Boundary terms in a cluster bound for the spinless model with two repulsions on the plaquette ladder at n = 1/2

Spinless fermions move on an infinite one-dimensional lattice with sites A, B, C and D in each cell. Each cell's bonds, with the far end's cell offset in brackets, are of five types:
  α (in plaquettes): A–B, C–D, with t = 1, V = 1
  β (in plaquettes): A–C, B–D, with t = 1, V = 1
  γ (between plaquettes): B–A(1), D–C(1), with t = 0.7, V = 0.7
  δ (farther pairs): A–D, B–C, with t = 0, V = 0.75
  ζ (farther pairs): B–C(1), D–A(1), with t = 0, V = 0.75
Each site has five bonds.

  H = Σ_bonds [−t T_ij + V q_i q_j],

with T_ij = c†_i c_j + h.c. and q_i = n_i − ½. There are n = 1/2 fermions per site, or 2 per cell, and e is the ground-state energy per site.

Take the cluster A0 B0 C0 D0 A1 B1 C1 D1 A2, with sites numbered 1 to 9 in that order. Sites are named by position, so B1 is site B of cell 1. Which equalities between the means of equivalent operators raise its lower bound on e most, once the weights of H's own terms are optimized?

Bounds are rounded outwards (lower ones down, upper ones up). Gaps and percentages come from the printed numbers.

Averaging a ground state over the lattice's symmetries keeps its energy and gives equivalent terms equal means. All sites are equivalent. So if a cluster operator h has the same total coefficient, for each type of term, as one cell of H, then 4e = ⟨h⟩, which is at least the lowest level λ of h over all sectors of particle number. Particle–hole symmetry makes a chemical potential unnecessary. A cluster's means refer to the lowest state of h, or to a mixture if there are several. The cluster has the bonds α 12 34 56 78, β 13 24 57 68, γ 25 47 69, δ 14 23 58 67, ζ 27 45 89. Equal weights give
  h = −0.5(T_12 + T_13 + T_24 + T_34 + T_56 + T_57 + T_68 + T_78) − (7/15)(T_25 + T_47 + T_69) + 0.5(q_1 q_2 + q_1 q_3 + q_2 q_4 + q_2 q_7 + q_3 q_4 + q_4 q_5 + q_5 q_6 + q_5 q_7 + q_6 q_8 + q_7 q_8 + q_8 q_9) + (7/15)(q_2 q_5 + q_4 q_7 + q_6 q_9) + 0.375(q_1 q_4 + q_2 q_3 + q_5 q_8 + q_6 q_7),
and e ≥ −0.80879. The largest sector has 126 states. Some of the means that should agree are (uncertified)
  T_12 0.492, T_34 0.602, T_56 0.335, T_78 0.631;
  q_1 q_2 −0.083, q_3 q_4 −0.102, q_5 q_6 −0.050, q_7 q_8 −0.114;
  T_13 0.610, T_24 0.166, T_57 0.304, T_68 0.426;
  q_1 q_3 −0.110, q_2 q_4 −0.010, q_5 q_7 −0.025, q_6 q_8 −0.041;
  T_25 0.751, T_47 0.547, T_69 0.803;
  q_2 q_5 −0.151, q_4 q_7 −0.095, q_6 q_9 −0.166;
  q_1 q_4 0.008, q_2 q_3 0.006, q_5 q_8 −0.009, q_6 q_7 −0.008;
  q_2 q_7 −0.006, q_4 q_5 0.001, q_8 q_9 −0.016.
The optimized weights round to
  h = −0.48 T_12 − 0.46 T_34 − 0.54 T_56 − 0.52 T_78 − 0.24 T_13 − 0.72 T_24 − 0.76 T_57 − 0.28 T_68 − 0.67 T_25 − 0.68 T_47 − 0.05 T_69 + 0.47 q_1 q_2 + 0.49 q_3 q_4 + 0.53 q_5 q_6 + 0.51 q_7 q_8 + 0.01 q_1 q_3 + 0.92 q_2 q_4 + 0.97 q_5 q_7 + 0.1 q_6 q_8 + 0.72 q_2 q_5 + 0.68 q_4 q_7 + 0.35 q_1 q_4 + 0.36 q_2 q_3 + 0.41 q_5 q_8 + 0.38 q_6 q_7 + 0.71 q_2 q_7 + 0.73 q_4 q_5 + 0.06 q_8 q_9.
With 0, 1, 2, … fermions the lowest levels are about 2.10, −1.04, −2.41, −3.01, −3.068, −3.068, −3.01, −2.41, −1.04, 2.10. The proved minimum gives e ≥ −3.06791/4 ≥ −0.76698. A separate certificate, not shown, has less rounded coefficients, and its own minimum over all particle numbers gives −0.76694.

Upper bounds come from trial states. Uncorrelated sites, filled at random, have energy 0. A Hartree–Fock state (densities that differ by up to 0.21 on equivalent sites) gives e ≤ −0.72058. Matrix-product states of bond dimension 16, 40 and 100 give e ≤ −0.72821, −0.73014 and −0.73044. A gap is the distance from a lower bound to −0.73044, relative to the energy 0.73044 gained over the uncorrelated sites.

If operators F and G are equivalent in the lattice, a multiple of F − G may be added to h, and the best one forces ⟨F⟩ = ⟨G⟩. For the five types of operator whose means disagree most, among simple ones on up to three orbitals, imposing just the most violated relation gives
  T_79 − T_35, with mean 0.201: e ≥ −0.76176;
  q_8 T_27 − q_7 T_89, with mean 0.062: e ≥ −0.76409;
  q_6 T_49 − q_7 T_49, with mean 0.061: e ≥ −0.76475;
  q_2 T_58 − q_9 T_67, with mean 0.045: e ≥ −0.76580;
  q_7 q_9 − q_3 q_5, with mean 0.035: e ≥ −0.76489.
Each step below makes such trials and keeps the best, reoptimizing all coefficients. An arrow is a translation, and ~ another symmetry.
step | F | G | their sites | ⟨F⟩, ⟨G⟩ before | both after | lower bound | its rise as a share of the starting gap
1 | T_79 | T_35 | C1 A2 → C0 A1 | −0.208, −0.409 | −0.280 | −0.76176 | 14%
2 | q_5 T_27 | q_6 T_89 | A1 B0 C1 ~ B1 D1 A2 | −0.066, −0.092 | −0.071 | −0.76151 | 0.7%
3 | q_1 T_23 | q_7 T_58 | A0 B0 C0 ~ C1 A1 D1 | −0.063, −0.074 | −0.070 | −0.76128 | 0.6%
4 | q_3 T_48 | q_6 T_15 | C0 D0 D1 ~ B1 A0 A1 | 0.014, 0.001 | 0.010 | −0.76114 | 0.4%
5 | q_9 T_48 | q_4 T_59 | A2 D0 D1 ~ D0 A1 A2 | −0.006, −0.018 | −0.014 | −0.76105 | 0.2%
6 | q_8 T_49 | q_5 T_49 | D1 D0 A2 ~ A1 D0 A2 | −0.008, −0.019 | −0.013 | −0.76098 | 0.2%
7 | q_3 T_14 | q_5 T_67 | C0 A0 D0 ~ A1 B1 C1 | −0.066, −0.075 | −0.071 | −0.76075 | 0.6%
8 | q_8 T_36 | q_1 T_36 | D1 C0 B1 ~ A0 C0 B1 | −0.003, −0.015 | −0.009 | −0.76068 | 0.2%
9 | q_3 q_6 | q_1 q_8 | C0 B1 ~ A0 D1 | 0.018, 0.008 | 0.012 | −0.76058 | 0.3%

Optimizing the weights of H's terms imposes 21 relations and gives −0.76694. Whole families add to that:
family | more relations | lower bound | share of that gap closed
+ q_k T_ij | 69 | −0.75986 | 19%
+ T_ij | 5 | −0.76137 | 15%
+ q_i q_j | 10 | −0.76450 | 6.7%
+ the families on up to two orbitals together | 15 | −0.76129 | 15%
+ the families on up to three orbitals together | 84 | −0.75943 | 21%
The single families' largest mismatches at the optimized weights are q_8 T_27 0.126 against q_7 T_89 0.064; T_79 −0.208 against T_35 −0.409; q_7 q_9 −0.011 against q_3 q_5 −0.046.
The last row took 6 s from a warm start, and the nine chosen relations reach 85% of its gain over their starting point.

The gap 0.02899 of the best bound splits among the terms of H by the difference of their uncertified means:
term | coefficient per site | mean in the bound | in the best trial state | part of the gap
T_ij on α bonds | −0.5 | 0.65406 | 0.58739 | 0.0333
q_i q_j on α bonds | 0.5 | −0.12496 | −0.10805 | 0.0085
T_ij on β bonds | −0.5 | 0.25401 | 0.34302 | −0.0445
q_i q_j on β bonds | 0.5 | −0.02433 | −0.04608 | −0.0109
T_ij on γ bonds | −0.35 | 0.55710 | 0.46918 | 0.0308
q_i q_j on γ bonds | 0.35 | −0.09450 | −0.07273 | 0.0076
q_i q_j on δ bonds | 0.375 | −0.00239 | 0.00296 | 0.0020
q_i q_j on ζ bonds | 0.375 | −0.00475 | 0.00101 | 0.0022

Result: −0.75943 ≤ e ≤ −0.73044, a gap of 4.0%. The lower bound comes from adding the families on up to three orbitals together, by a separate certificate that is not shown. The best mean-field energy found, −0.72058, is too high by 0.00986 to 0.03885.